Closing an energy window from both sides: 9 electrons in 7 orbitals of MgS⁻ at 3.60 Å

MgS⁻, with its nuclei 3.60 Å apart along z. We keep 9 electrons in 7 localized ROHF/cc-pVTZ orbitals of the doublet, and freeze the other 20. Filled in the mean field: 1 = s(S), 2 = px(S), 3 = py(S), 4 = s(Mg). Half filled: 5 = pz(S). Empty: 6 = px(Mg), 7 = py(Mg).

H = Σ h_pq E_pq + ½ Σ (pq|rs)(E_pq E_rs − δ_qr E_ps), where E_pq = a_p†a_q + b_p†b_q, and a and b annihilate up and down electrons. Our bounds are for this finite model, defined by these rounded integrals, with h_pq = h_qp, (pq|rs) = (qp|rs) = (rs|pq) and all others zero. All energies are in millihartree.
h11 = −3367, h22 = −2722, h33 = −2722, h44 = −1331, h55 = −2745, h66 = −1211, h77 = −1211, h14 = −37, h15 = 27, h26 = 149, h37 = 149, h45 = 176
(11|11) = 509, (11|22) = 446, (11|33) = 446, (11|44) = 135, (11|55) = 447, (11|66) = 140, (11|77) = 140, (22|22) = 430, (22|33) = 384, (22|44) = 133, (22|55) = 385, (22|66) = 139, (22|77) = 137, (33|33) = 430, (33|44) = 133, (33|55) = 385, (33|66) = 137, (33|77) = 139, (44|44) = 272, (44|55) = 144, (44|66) = 250, (44|77) = 250, (55|55) = 435, (55|66) = 146, (55|77) = 146, (66|66) = 254, (66|77) = 225, (77|77) = 254
(12|12) = 95, (13|13) = 95, (14|14) = 1, (15|15) = 95, (16|16) = 1, (17|17) = 1, (23|23) = 23, (24|24) = 1, (25|25) = 23, (26|26) = 5, (34|34) = 1, (35|35) = 23, (37|37) = 5, (45|45) = 6, (46|46) = 55, (47|47) = 55, (56|56) = 1, (57|57) = 1, (67|67) = 14
(11|14) = 4, (11|15) = 3, (11|26) = −34, (11|37) = −34, (11|45) = −31, (22|14) = 3, (22|15) = 2, (22|26) = −31, (22|37) = −26, (22|45) = −26, (33|14) = 3, (33|15) = 2, (33|26) = −26, (33|37) = −31, (33|45) = −26, (44|14) = −1, (44|15) = −20, (44|26) = 8, (44|37) = 8, (44|45) = 11, (55|14) = 4, (55|15) = 1, (55|26) = −25, (55|37) = −25, (55|45) = −31, (66|15) = −18, (66|26) = 8, (66|37) = 7, (66|45) = 8, (77|15) = −18, (77|26) = 7, (77|37) = 8, (77|45) = 8
(12|16) = −11, (12|24) = 1, (12|46) = 6, (12|56) = −2, (13|17) = −11, (13|34) = 1, (13|47) = 6, (13|57) = −2, (14|15) = −7, (14|45) = −1, (15|26) = −4, (15|37) = −4, (15|45) = 3, (16|25) = −1, (16|46) = −1, (17|35) = −1, (17|47) = −1, (23|27) = −2, (23|36) = −2, (23|67) = 1, (24|25) = −2, (24|46) = 4, (25|46) = −2, (25|56) = −2, (26|37) = 4, (26|45) = 2, (27|67) = 1, (34|35) = −2, (34|47) = 4, (35|47) = −2, (35|57) = −2, (36|67) = 1, (37|45) = 2, (46|56) = 5, (47|57) = 5

We want a narrow window on the energy E of the lowest doublet. Is the lower bound or the trial state more at fault? The variational 2-RDM (two-electron reduced density matrix) lower bound, or bootstrap, is a semidefinite program. Its unknowns are the one- and two-body moments (expectation values), and it minimizes ⟨H⟩ under conditions that the true state meets. The moments that it finds, the minimizer, need not be those of any state. They can be taken real, and averaged over spin rotations and the changes of orbitals' signs that leave H unchanged. For an open shell, averaging over rotations makes the program smaller but the bound weaker. We start with the sum rules ⟨N⟩ = 9, ⟨E_pq N⟩ = 9⟨E_pq⟩ and ⟨S²⟩ = ¾, and with ⟨O†O⟩ ≥ 0 for every O that removes two electrons (the P condition), adds two (Q) or moves one (G). At each step we try further conditions, going on to larger ones, up to a limit, if none gains much. We shortlist them by their results, and from that list keep the cheapest that gains at least half as much as the best. We then try some larger trial states, and take the smallest that would gain more than that condition did. As if full CI were out of reach, we allow at most 416 coefficients.

For orbital 1, say, α1 = a1†a1, β1 = b1†b1, α1′ = 1 − α1, n1 = E11, m1 = 2 − n1, q1 = n1 − 1, S1 is its spin, and z1, s1 and d1 project on zero, single and double occupation. A configuration lists the number of electrons in each orbital. The upper bound comes from a cheap configuration-interaction (CI) trial state, here CI in the configurations 2222100, 2220120, 2220102, 2121210, 2211201, 2112111, 2221020 and 2221002, at −12556.855. Its main configurations, with their weights rounded down, are 2222100 93.9%, 2220120 2.8%, 2220102 2.8%, 2221020 0.06%, 2221002 0.06%, 2121210 0.06%. We start from the minimizer's likeliest configuration, and add others, now and later, in order of their gains in perturbation theory. Numbers are computed in floating point unless they are called proved. Proved bounds are rounded outwards. Unproved energies and gains can be off by 1 in their last digit, as we round them so that they add up. Working uses the printed numbers, an expectation value given without working uses the unrounded moments, and a 0 may be a small number rounded.

Step 1. P, Q and G give −12561.068, which leaves a gap of 4.213. We show a few of the moments, rounded, in units of 10⁻⁴. We mostly pick ones that differ a lot from the trial state's, or that a test below depends on.
moment | meaning | trial state | minimizer
m2 | holes in px(S) | 8 | 774
q5 | excess electrons in pz(S) | 0 | 1122
s5 | pz(S) singly occupied | 9973 | 8878
m4n6 | holes in s(Mg) times electrons in px(Mg) | 1172 | 1588
m4n7 | holes in s(Mg) times electrons in py(Mg) | 1172 | 1588
E64² | a pair from s(Mg) to px(Mg) | −3289 | −3594
E74² | a pair from s(Mg) to py(Mg) | −3289 | −3594
Against the trial state, the minimizer changes the terms of H that move no electrons by +6.39. Among the others, it saves most on moving a pair from s(Mg) to px(Mg) (−1.68), then a pair from s(Mg) to py(Mg) (−1.68), then an electron from px(S) to px(Mg) (−1.62).

Erdahl's T1 condition is ⟨O†O + OO†⟩ ≥ 0 for any sum O of products of three annihilators. The three-body terms cancel. T2 is like T1, but for products of a creator followed by two annihilators. The negative eigenvalues of the whole T1 matrix, over spin orbitals, add up to −2107 in those units, with most weight on products of the orbitals 467 (34%), 446 (10%), 447 (10%) and 466 (5%). Those of T2 add up to −12054, led by 6†47 (4%), 7†46 (4%), 4†46 (4%) and 4†47 (4%).

To find the numbered tests, we scan thousands of simple inequalities at the minimizer, and pick a few that it breaks, favouring short ones with a large estimated gain.

(1) An odd number of electrons in s(Mg), px(Mg) and py(Mg) leaves a net spin. With Y = m4 − n6 − n7 + 1 and T = S4 − S6 − S7, Y + 2Tz is odd, so its square is at least 1, and averaging over rotations gives 3Y² + 4T² ≥ 3.
⟨Y²⟩ = ⟨1 + 3 m4 − n6 − n7 + 2 z4 + 2 d6 + 2 d7 − 2 m4n6 − 2 m4n7 + 2 n6n7⟩ = 10000 + 3(1357) − 893 − 893 + 2(657) + 2(389) + 2(389) − 2(1588) − 2(1588) + 2(261) = 9325
⟨T²⟩ = ⟨¾ s4 + ¾ s6 + ¾ s7 − 2 S4·S6 − 2 S4·S7 + 2 S6·S7⟩ = ¾(44) + ¾(114) + ¾(114) − 2(20) − 2(20) + 2(18) = 160
⟨3Y² + 4T² − 3⟩ = 3(9325) + 4(160) − 30000 = −1385, which is impossible. The trial state gives 104.

(2) X = n6 + n7 − m4, the electrons in s(Mg), px(Mg) and py(Mg) less 2, takes integer values, so X² ≥ X.
⟨X⟩ = ⟨n6 + n7 − m4⟩ = 893 + 893 − 1357 = 429
⟨X²⟩ = ⟨m4 + n6 + n7 + 2 z4 + 2 d6 + 2 d7 − 2 m4n6 − 2 m4n7 + 2 n6n7⟩ = 1357 + 893 + 893 + 2(657) + 2(389) + 2(389) − 2(1588) − 2(1588) + 2(261) = 183
⟨½X(X − 1)⟩ = ½(183) − ½(429) = −123, which is impossible. The trial state gives 1.2.

T2′ extends T2 by letting each of its two squares add its own single annihilators, on any of the same orbitals, to O. Braces limit O to some orbitals. We can ask that a few orbitals have a positive reduced density matrix, with only the electron numbers and spins that the other orbitals can complete. Its higher moments are new unknowns, shared with any other condition on those orbitals.
A condition's cost is its number of Lagrange multipliers: one for an equation or inequality, and r(r + 1)/2 for each spin block with r rows, which makes 3724 for P, Q and G. Its least eigenvalue is that of its matrix at the current minimizer, in the moments' units, with a row for each distinct product of operators. Its gain is the rise in the bound when we add it and solve again. A density matrix has a row for each allowed state. Higher moments are chosen to make the least eigenvalue as large as possible, even where kept conditions share them.
To search for good orbitals for a type of condition, we estimate the gains of many choices, solve with up to three of the most promising, and list the best. Other candidates may just take the orbitals of a numbered test. In all we solve with 12 conditions, and list 6.
condition | cost | least eigenvalue | gain
(2) alone | 1 | – | 0.974
density matrix of {4,6,7} | 104 | −7.1 | 1.492
(1) for every choice of orbitals | 105 | – | 0.830
density matrices of {2,4,6}, {4,5,6}, {4,5,7} and {4,6,7} | 416 | −13 | 2.656
T2′ on {4,6,7} | 606 | −51 | 1.229
T1 on {2,3,4,6,7} | 875 | −161 | 2.150
We keep the density matrix of {4,6,7}, and the gap falls to 2.721.

We can also lower the upper bound. The trial state has 14 coefficients, one for each spin-adapted configuration, and we try some with more.
trial state | coefficients | fall in energy
the same CI with 1221120 and 1221102 added | 18 | 0.100
the same CI with 1221120, 1221102, 2122110 and 2212101 added | 22 | 0.184
CI with a fixed number of electrons in each group of orbitals (2 in {1}, 2 in {2,6}, 3 in {3,5}, 2 in {4,7}) | 34 | −9.400
CISD (up to two electrons moved from 2222100) | 141 | 0.354
The condition gained more, so the trial state stays.

Step 2.
moment | meaning | trial state | minimizer
q5 | excess electrons in pz(S) | 0 | 1237
s5 | pz(S) singly occupied | 9973 | 8754
S2·S7 | spin correlation of px(S) and py(Mg) | 0 | 30
E62 | an electron from px(S) to px(Mg) | 0 | 701
E73E26 | electrons from py(S) to py(Mg) and from px(Mg) to px(S) | 13 | 536

The negative eigenvalues of T1 add up to −872, led by 467 (21%), 446 (12%), 447 (12%) and 456 (8%). Those of T2 add up to −6571, led by 4†46 (5%), 4†47 (5%), 6†47 (4%) and 7†46 (4%).

(3) This tests the amplitude for moving a pair from px(Mg) to py(Mg) with the T2 operators u = a6†a3a7, v = b7†b2a7 and w = b7†a3b6, writing (u,v) for ⟨u†v + vu†⟩.
(u,u) = ⟨α3α6′α7 + α3′α6α7′⟩ = ⟨½ n7 + ¼ m3n6 − ¼ m3n7 − ¼ n6n7 − ⅓ S3·S6 + ⅓ S3·S7 − ⅓ S6·S7⟩ = ½(767) + ¼(213) − ¼(606) − ¼(116) − ⅓(30) + ⅓(−137) − ⅓(18) ≈ 195
(v,v) = ⟨β2α7β7′ + β2′α7′β7⟩ = ⟨½ n7 − d7 − ⅔ S2·S7⟩ = ½(767) − 328 − ⅔(30) = 35.5
(w,w) = ⟨α3β6β7′ + α3′β6′β7⟩ = ⟨½ n6 − ¼ m3n6 + ¼ m3n7 − ¼ n6n7 − ⅓ S3·S6 + ⅓ S3·S7 − ⅓ S6·S7⟩ = ½(767) − ¼(213) + ¼(606) − ¼(116) − ⅓(30) + ⅓(−137) − ⅓(18) ≈ 391
(u,v) = ⟨a3†b7†b2a6⟩ = ⟨⅙ E32E76 + ⅓ E72E36⟩ = ⅙(−149) + ⅓(10) = −21.5
(u,w) = ⟨a7†b7†b6a6⟩ = ⟨½ E76²⟩ = ½(628) = 314
(v,w) = ⟨−a7†b2†b6a3⟩ = ⟨−⅙ E23E76 − ⅓ E73E26⟩ = −⅙(−282) − ⅓(536) ≈ −132
For O = u − v − w, (O,O) = 195 + 35.5 + 391 − 2(−21.5) − 2(314) + 2(−132) = −227.5, which is impossible. The trial state gives 1.

(4) Let T = S2 + S6, the spin of px(S) and px(Mg), and R = S − T. They must couple to spin ½, so T·S = ½(S² + T² − R²) is 0 if T² = 0, and otherwise has these ranges: T² = ¾, −¼ to ¾; T² = 2, −½ to 1. So T² − T·S ≥ 0.
⟨T·R⟩ = ⟨S1·S2 + S2·S3 + S2·S4 + S2·S5 + S2·S7 + S1·S6 + S3·S6 + S4·S6 + S5·S6 + S6·S7⟩ = 0 + 7 + 22 + 11 + 30 + 0 + 30 + 18 + (−1) + 18 = 135
With T·S = T² + T·R, ⟨T² − T·S⟩ = ⟨−T·R⟩ = −135, which is impossible. The trial state gives 0.2.

Three sets in braces give the orbitals for each of O's three factors. Doublet or quartet limits O to that spin.
We solve with 13 conditions, and list 8.
condition | cost | least eigenvalue | gain
(4) alone | 1 | – | 0.080
(4) for every choice of orbitals | 21 | – | 0.193
T2 on {6,7}†{2,3}{6,7} | 172 | −102 | 0.318
density matrices of {2,4,6}, {2,6,7} and {3,6,7} | 312 | −11 | 0.602
T1 on {4,7}{4,6,7}{2,5,6,7} | 328 | −47 | 0.416
density matrices of {2,4,6}, {4,5,6}, {4,5,7} and {4,6,7} | 416 | −11 | 1.164
T1 on {2,3,4,6,7} | 875 | −60 | 0.682
quartet T2 on {2,3,4,6,7} | 1275 | −58 | 0.292
We keep the density matrices of {2,4,6}, {2,6,7} and {3,6,7}, and the gap falls to 2.119.

trial state | coefficients | fall in energy
the same CI with 1221120 and 1221102 added | 18 | 0.100
the same CI with 1221120, 1221102, 2122110 and 2212101 added | 22 | 0.184
the same CI with 1221120, 1221102, 2122110, 2212101, 1122210, 1212201, 2022120 and 2202102 added | 28 | 0.338
CISD (up to two electrons moved from 2222100) | 141 | 0.354
The condition gained more, so the trial state stays.

Step 3.
moment | meaning | trial state | minimizer
q5 | excess electrons in pz(S) | 0 | 811
s5 | pz(S) singly occupied | 9973 | 9172
m3m4 | holes in py(S) times holes in s(Mg) | 7 | 1009
S4·S5 | spin correlation of s(Mg) and pz(S) | 0 | −95
E54 | an electron from s(Mg) to pz(S) | −88 | −742
Against the trial state, the minimizer changes the terms of H that move no electrons by +4.49. Among the others, it saves most on moving an electron from s(Mg) to pz(S) (−1.65), then an electron from py(S) to py(Mg) (−1.44), then an electron from px(S) to px(Mg) (−0.96).

The negative eigenvalues of T1 add up to −863, led by 467 (16%), 456 (12%), 446 (12%) and 447 (11%). Those of T2 add up to −6633, led by 4†37 (11%), 4†36 (9%), 4†47 (5%) and 3†44 (5%).

(5) This tests the amplitude for moving a pair from s(Mg) to py(Mg) with the T2 operators u = E47a3, v = E43a7 and w = E74a3.
(u,u) = ⟨m3 − ½ m3m4 − ½ m3n7 + ½ m4n7 − 2 S4·S7⟩ = 467
(v,v) = ⟨m3 − ½ m3m4 − ½ m3n7 + ½ m4n7 − 2 S3·S4⟩ = 458
(w,w) = ⟨2 − m3 − m4 − n7 + ½ m3m4 + ½ m3n7 + ½ m4n7 − 2 S4·S7⟩ = 18775
(u,v) = ⟨−½ m3 + ¼ m3m4 + ¼ m3n7 − ¼ m4n7 + S3·S4 − S3·S7 + S4·S7⟩ = −156
(u,w) = ⟨E74²⟩ = −3398
(v,w) = ⟨−½ E74²⟩ = 1699
For O = 5u − v + w, (O,O) = 25(467) + 458 + 18775 − 10(−156) + 10(−3398) − 2(1699) = −4910, which is impossible. The trial state gives 803.

(6) An odd number of electrons in pz(S) leaves a net spin. With Y = q5 and T = 2 S4 + S5, Y + 2Tz is odd, so 3Y² + 4T² ≥ 3.
⟨Y²⟩ = ⟨1 − s5⟩ = 10000 − 9172 = 828
⟨T²⟩ = ⟨3 s4 + ¾ s5 + 4 S4·S5⟩ = 3(85) + ¾(9172) + 4(−95) = 6754
⟨3Y² + 4T² − 3⟩ = 3(828) + 4(6754) − 30000 = −500, which is impossible. The trial state gives 323. Mixing in 500/823 ≈ 61% of the trial state would repair it, so alone it can close at most that much of the gap.

We solve with 13 conditions, and list 8.
condition | cost | least eigenvalue | gain
(6) alone | 1 | – | 0.007
(5) alone | 1 | – | 0.024
density matrix of {4,5,7} | 104 | −7.9 | 0.754
(5) for every choice of orbitals | 210 | – | 0.024
density matrices of {3,4,5}, {3,4,7} and {4,5,7} | 312 | −15 | 0.904
density matrices of {2,4,6}, {4,5,6}, {4,5,7} and {4,6,7} | 416 | −7.9 | 0.936
T1 on {3,4,5,6,7} | 875 | −70 | 0.448
T2′ on {3,4}†{4,6,7}{3,5,6,7} | 1446 | −320 | 0.669
We keep the density matrix of {4,5,7}, and the gap falls to 1.365.

trial state | coefficients | fall in energy
the same CI with 1221120, 1221102, 2122110 and 2212101 added | 22 | 0.184
CI with at most one singly occupied orbital | 105 | −0.227
multireference CISD (up to two electrons moved from 2222100 or 2220120) | 221 | 0.372
multireference CISD (up to two electrons moved from 2222100, 2220120 or 2220102) | 269 | 0.379
The condition gained more, so the trial state stays.

Step 4.
moment | meaning | trial state | minimizer
d6 | px(Mg) doubly occupied | 295 | 314
q5 | excess electrons in pz(S) | 0 | 812
s5 | pz(S) singly occupied | 9973 | 9170
S2·S6 | spin correlation of px(S) and px(Mg) | −6 | −50
E54 | an electron from s(Mg) to pz(S) | −88 | −702

The negative eigenvalues of T1 add up to −359, led by 467 (30%), 446 (14%), 246 (12%) and 346 (9%). Those of T2 add up to −2071, led by 4†36 (8%), 4†47 (7%), 6†46 (6%) and 4†46 (6%).

(7) W = 2 S2·S6 + S3·S6 vanishes unless px(Mg) has an unpaired electron. If only orbital 2 has one too, W ≥ −3/2, and if only 3 has, W ≥ −¾. If both have, W is ¾ in the quartet and −¾ ± ½√3 in the doublets. So, rounding down, W ≥ −(13/8) s6.
⟨(13/8) s6 + 2 S2·S6 + S3·S6⟩ = (13/8)(71) + 2(−50) + (−40) ≈ −24.6, which is impossible. The trial state gives 1.3.

We solve with 22 conditions, and list 9. From a long list like this one we also drop some at random, but never the best of all.
condition | cost | least eigenvalue | gain
(7) alone | 1 | – | 0.004
(7) for every choice of orbitals | 210 | – | 0.004
T1 on {2,6}{4,5}{3,6,7} | 308 | −31 | 0.137
density matrices of {2,4,6}, {4,5,6}, {4,5,7} and {4,6,7} | 416 | −3.6 | 0.182
T2′ on {4,5,7}†{3,4}{4,7} | 480 | −41 | 0.015
density matrices of {2,4,5,6} and {4,5,6,7} | 1694 | −2.7 | 0.564
T1 on {2,3,4,5,6,7} | 2695 | −33 | 0.233
T2 on {3,4,5,6,7}†{4,7}{3,4,5,6,7} | 3870 | −73 | 0.159
T2′ on {4,6,7}†{2,4,6,7}{3,4,5,7} | 5436 | −56 | 0.201
We keep the density matrices of {2,4,5,6} and {4,5,6,7}, and the gap falls to 0.801.

trial state | coefficients | fall in energy
the same CI with 1221120, 1221102, 2122110 and 2212101 added | 22 | 0.184
the same CI with 1221120, 1221102, 2122110, 2212101, 1122210, 1212201, 2022120 and 2202102 added | 28 | 0.338
multireference CISD (up to two electrons moved from 2222100 or 2220120) | 221 | 0.372
CI with at most three singly occupied orbitals | 385 | 0.278
The condition gained more, so the trial state stays.

Step 5. The unit is now 10⁻⁵.
moment | meaning | trial state | minimizer
d7 | py(Mg) doubly occupied | 2946 | 3060
q5 | excess electrons in pz(S) | −1 | 6438
s5 | pz(S) singly occupied | 99731 | 93309
S3·S7 | spin correlation of py(S) and py(Mg) | −57 | −276
E73 | an electron from py(S) to py(Mg) | 0 | 3268
Against the trial state, the minimizer changes the terms of H that move no electrons by +1.76. Among the others, it saves most on moving an electron from py(S) to py(Mg) (−0.57), then two electrons from px(S) and py(S) to px(Mg) and py(Mg) (−0.42), then an electron from px(S) to px(Mg) (−0.39).

The negative eigenvalues of T1 add up to −731, led by 467 (25%), 447 (17%), 347 (16%) and 346 (14%). Those of T2 add up to −3087, led by 7†57 (13%), 4†47 (12%), 7†37 (11%) and 4†34 (7%).

(8) This tests the amplitude for moving an electron from py(S) to py(Mg) with the T2 operators u = b7†a3a7 and v = b4†a4a7.
(u,u) = ⟨α3α7β7′ + α3′α7′β7⟩ = ⟨½ n7 − d7 + ⅔ S3·S7⟩ = ½(6495) − 3060 + ⅔(−276) = 3.5
(v,v) = ⟨α4β4′α7 + α4′β4α7′⟩ = ⟨½ m4 − z4 + ⅔ S4·S7⟩ = ½(12199) − 5858 + ⅔(27) = 259.5
(u,v) = ⟨−a4†b7†b4a3⟩ = ⟨⅙ E73m4 − ⅓ E74E43⟩ = ⅙(344) − ⅓(−149) = 107
For O = 4u − v, (O,O) = 16(3.5) + 259.5 − 8(107) = −540.5, which is impossible. The trial state gives 148.

We solve with 15 conditions, and list 9.
condition | cost | least eigenvalue | gain
(8) with any coefficients | 3 | −35 | 0.008
(8) for every choice of orbitals | 210 | – | 0.007
density matrix of {3,4,5,7} | 847 | −8.9 | 0.172
T1 on {2,3,4,5,6,7} | 2695 | −149 | 0.033
quartet T2 on {2,3,4,5,6,7} | 4095 | −116 | 0.048
T2′ on {1,3,4,5,7} | 10455 | −277 | 0.048
quartet T2 | 10878 | −122 | 0.053
T2 on {1,2,3,4,5,6,7}†{3,7}{1,3,4,5,6,7} | 11886 | −225 | 0.089
T2′ on {2,3,4,5,6,7} | 30201 | −308 | 0.246
We keep the density matrix of {3,4,5,7}, and the gap falls to 0.629.

trial state | coefficients | fall in energy
the same CI with 1221120 and 1221102 added | 18 | 0.100
the same CI with 1221120, 1221102, 2122110, 2212101, 1122210, 1212201, 2022120 and 2202102 added | 28 | 0.338
multireference CISD (up to two electrons moved from 2222100 or 2220120) | 221 | 0.372
CISDT (up to three electrons moved from 2222100) | 345 | 0.379
We move to the same CI with 1221120, 1221102, 2122110, 2212101, 1122210, 1212201, 2022120 and 2202102 added, at −12557.193, and the gap falls to 0.291.

We stop here, as the gap is under 0.3.

These five additions cost 3061. Leaving out each addition in turn would lose 0.000, 0.013, 0.000, 0.413 and 0.172. So the density matrix of {4,6,7}, for one, could now be dropped. For comparison, with the last trial state, P, Q and G would leave 1.383 with all of T1 at a cost of 6958, or 0.202 with all of T2′ at a cost of 74781.

For the member of the multiplet with Sz = S, which S₊ annihilates, instead of the average over rotations, P, Q and G alone would cost 10675 and leave an energy gap of 2.662.

For the conditions that we kept, the Lagrange multipliers write H as a constant plus terms with nonnegative expectation values (a sum-of-squares certificate, too long to print). Rounding them and the trial state, checking in exact arithmetic and rounding the result outwards proves −12557.485 ≤ E ≤ −12557.192.
Evaluating the certificate in the trial state shows where the remaining gap is, rounded so as to add up: 0.006 in P, 0.043 in Q, 0.142 in G, 0.005 in the density matrices of {2,4,6}, {2,6,7} and {3,6,7}, 0.077 in the density matrices of {2,4,5,6} and {4,5,6,7} and 0.018 in the density matrix of {3,4,5,7}. The other conditions have under 0.001 each. Full CI, which is affordable here, gives −12557.241, so 0.048 of the gap is the trial state's own error.